Bottom of the lowest band, from local energies, in a hexagonal lattice with space group P6₃

A particle in the infinite continuum has H = −∇² + V, where

V = −0.4 C₁ + 0.5 C₂ + 0.3 C₃
C₁ = [sin x − sin y − sin(x − y)] sin z
C₂ = [sin x − sin y − sin(x − y)] cos z
C₃ = [sin(2x − y) − sin(x − 2y) − sin(x + y)] sin z

The coordinates are the phases bᵢ·r of the cell's reciprocal basis, so ∇² = ∂x² + ∂x∂y + ∂y² + 1.5∂z², with energies in units of ħ²b₁²/2m. Reciprocal vectors G = (h, j, l) have integer entries, and |G|² = h² + hj + j² + 1.5l². Bound the least energy E₀, which is measured from V's mean.

Bounds and percentage ranges are rounded outwards (lower limits down, upper ones up). Percentages come from the printed numbers.

Term by term V ≥ −(0.4×3 + 0.5×3 + 0.3×3) = −3.6, and subdividing the cell proves V ≥ v = −1.67. To improve on E₀ ≥ −1.67, write H = (∇ + ∇S)†·(∇ + ∇S) + ε, with S real and periodic. Here ε = V + ∇²S − |∇S|² is the local energy of exp(−S). The first term is nonnegative and annihilates exp(−S), so min ε ≤ E₀ ≤ max ε (Barta).

Build S from C₁, C₂ and C₃. Each symmetrized wave C below has −∇²C = tC, so its coefficient in ∇Cᵢ·∇Cⱼ is that in CᵢCⱼ times (tᵢ + tⱼ − t)/2.

wave | t | size at most
C₁ | 2.5 | 3
C₂ | 2.5 | 3
C₃ | 4.5 | 3
C₄ = cos x + cos y + cos(x − y) | 1 | 3
C₅ = cos(2x − y) + cos(x − 2y) + cos(x + y) | 3 | 3
C₆ = cos 2x + cos 2y + cos(2x − 2y) | 4 | 3
C₇ = cos 2z | 6 | 1
C₈ = sin 2z | 6 | 1
C₉ = cos(3x − y) + cos(2x − 3y) + cos(x + 2y) | 7 | 3
C₁₀ = cos(3x − 2y) + cos(2x + y) + cos(x − 3y) | 7 | 3
C₁₁ = [cos x + cos y + cos(x − y)] cos 2z | 7 | 3
C₁₂ = [cos x + cos y + cos(x − y)] sin 2z | 7 | 3
C₁₃ = cos 3x + cos 3y + cos(3x − 3y) | 9 | 3
C₁₄ = [cos(2x − y) + cos(x − 2y) + cos(x + y)] cos 2z | 9 | 3
C₁₅ = [cos(2x − y) + cos(x − 2y) + cos(x + y)] sin 2z | 9 | 3
C₁₆ = [cos 2x + cos 2y + cos(2x − 2y)] cos 2z | 10 | 3
C₁₇ = [cos 2x + cos 2y + cos(2x − 2y)] sin 2z | 10 | 3
C₁₈ = cos(4x − 2y) + cos(2x − 4y) + cos(2x + 2y) | 12 | 3
C₁₉ = [cos(3x − y) + cos(2x − 3y) + cos(x + 2y)] cos 2z | 13 | 3
C₂₀ = [cos(3x − y) + cos(2x − 3y) + cos(x + 2y)] sin 2z | 13 | 3
C₂₁ = [cos(3x − 2y) + cos(2x + y) + cos(x − 3y)] cos 2z | 13 | 3
C₂₂ = [cos(3x − 2y) + cos(2x + y) + cos(x − 3y)] sin 2z | 13 | 3
C₂₃ = [cos 3x + cos 3y + cos(3x − 3y)] cos 2z | 15 | 3
C₂₄ = [cos(4x − 2y) + cos(2x − 4y) + cos(2x + 2y)] cos 2z | 18 | 3

C₁² = 3/4 − (1/2) C₄ + (1/2) C₅ − (1/4) C₆ − (3/4) C₇ + (1/2) C₁₁ − (1/2) C₁₄ + (1/4) C₁₆, so |∇C₁|² = 15/8 − C₄ + (1/2) C₅ − (1/8) C₆ + (3/8) C₇ − (1/2) C₁₁ + C₁₄ − (5/8) C₁₆
C₁C₂ = (3/4) C₈ − (1/2) C₁₂ + (1/2) C₁₅ − (1/4) C₁₇, so ∇C₁·∇C₂ = −(3/8) C₈ + (1/2) C₁₂ − C₁₅ + (5/8) C₁₇
C₁C₃ = −(1/4) C₉ + (1/4) C₁₀ + (1/4) C₁₉ − (1/4) C₂₁, so ∇C₁·∇C₃ = −(3/4) C₁₉ + (3/4) C₂₁
C₂² = 3/4 − (1/2) C₄ + (1/2) C₅ − (1/4) C₆ + (3/4) C₇ − (1/2) C₁₁ + (1/2) C₁₄ − (1/4) C₁₆, so |∇C₂|² = 15/8 − C₄ + (1/2) C₅ − (1/8) C₆ − (3/8) C₇ + (1/2) C₁₁ − C₁₄ + (5/8) C₁₆
C₂C₃ = −(1/4) C₂₀ + (1/4) C₂₂, so ∇C₂·∇C₃ = (3/4) C₂₀ − (3/4) C₂₂
C₃² = 3/4 − (1/2) C₅ − (3/4) C₇ + (1/2) C₁₃ + (1/2) C₁₄ − (1/4) C₁₈ − (1/2) C₂₃ + (1/4) C₂₄, so |∇C₃|² = 27/8 − (3/2) C₅ − (9/8) C₇ + (3/8) C₁₈ + (3/2) C₂₃ − (9/8) C₂₄

For S = s₁C₁ + s₂C₂ + s₃C₃, ε has mean −1.875 s₁² − 1.875 s₂² − 3.375 s₃², and its terms include C₁ times −0.4 − 2.5 s₁, C₂ times 0.5 − 2.5 s₂ and C₃ times 0.3 − 4.5 s₃.

The coefficients −0.16, 0.2 and 1/15 would make ∇²S cancel V. Tuned for a term-by-term estimate, S = −0.16 C₁ + 0.18 C₂ + 0.067 C₃ gives
ε = −0.123900375 + 0.05 C₂ − 0.0015 C₃ + 0.058 C₄ − 0.0222665 C₅ + 0.00725 C₆ + 0.007600125 C₇ − 0.0216 C₈ − 0.0034 C₁₁ + 0.0288 C₁₂ + 0.0068 C₁₄ − 0.0576 C₁₅ − 0.00425 C₁₆ + 0.036 C₁₇ − 0.001683375 C₁₈ − 0.01608 C₁₉ − 0.01809 C₂₀ + 0.01608 C₂₁ + 0.01809 C₂₂ − 0.0067335 C₂₃ + 0.005050125 C₂₄.
The waves add up to at most 1.1023 in size, so E₀ ≥ −1.227.

Tuned for the true minimum, S = −0.12 C₁ + 0.15 C₂ + 0.055 C₃ gives
ε = −0.079396875 − 0.1 C₁ + 0.125 C₂ + 0.0525 C₃ + 0.0369 C₄ − 0.0139125 C₅ + 0.0046125 C₆ + 0.006440625 C₇ − 0.0135 C₈ − 0.00405 C₁₁ + 0.018 C₁₂ + 0.0081 C₁₄ − 0.036 C₁₅ − 0.0050625 C₁₆ + 0.0225 C₁₇ − 0.001134375 C₁₈ − 0.0099 C₁₉ − 0.012375 C₂₀ + 0.0099 C₂₁ + 0.012375 C₂₂ − 0.0045375 C₂₃ + 0.003403125 C₂₄.
Subdivision proves −0.490 ≤ ε ≤ 0.42 everywhere.

Since min ε is concave in S, it can be maximized numerically, and then proved by subdivision. The listed waves join S in order of their terms' sizes in the last ε above. The shortfall is measured from the upper end of −0.1460 ≤ E₀ ≤ −0.1459, which Ritz's method and a Schur complement give in 495 fully symmetric functions (the ground state is positive, so it has that symmetry).

waves in S | rounded coefficients of C₁, C₂, C₃ | E₀ ≥ | relative shortfall | time
C₁, C₂ and C₃ | −0.12, 0.15, 0.054 | −0.488 | 234% | 80 ms
+ C₄, C₁₅ | −0.14, 0.17, 0.057 | −0.307 | 110% | 0.2 s
+ C₅, C₁₂, C₁₇ | −0.15, 0.19, 0.056 | −0.245 | 68% | 2.0 s
+ C₁₄, C₁₉, C₂₀, C₂₁, C₂₂ | −0.15, 0.19, 0.063 | −0.220 | 51% | 5.7 s
+ C₆, C₇, C₈, C₉, C₁₀, C₁₁, C₁₃, C₁₆, C₁₈, C₂₃, C₂₄ | −0.16, 0.19, 0.062 | −0.189 | 30% | 0.7 s

The dual of the first row minimizes the energy over densities subject only to the uncertainty relation ⟨−∇²⟩ ≥ (25/16) ⟨C₁⟩²/⟨15/8 − C₄ + (1/2) C₅ − (1/8) C₆ + (3/8) C₇ − (1/2) C₁₁ + C₁₄ − (5/8) C₁₆⟩ and those for other mixtures of C₁, C₂ and C₃. These means are uncertified:

mean of | relaxed density | ground state
C₁ | 0.77 | 0.27
C₂ | −0.97 | −0.34
C₃ | 0 | −0.088
−∇² | 0.31 | 0.16

Second-order perturbation theory gives −0.4²×(3/4)/2.5 − 0.5²×(3/4)/2.5 − 0.3²×(3/4)/4.5 ≈ −0.1380, which is provably too high, by 5.4% to 5.5% of |E₀|.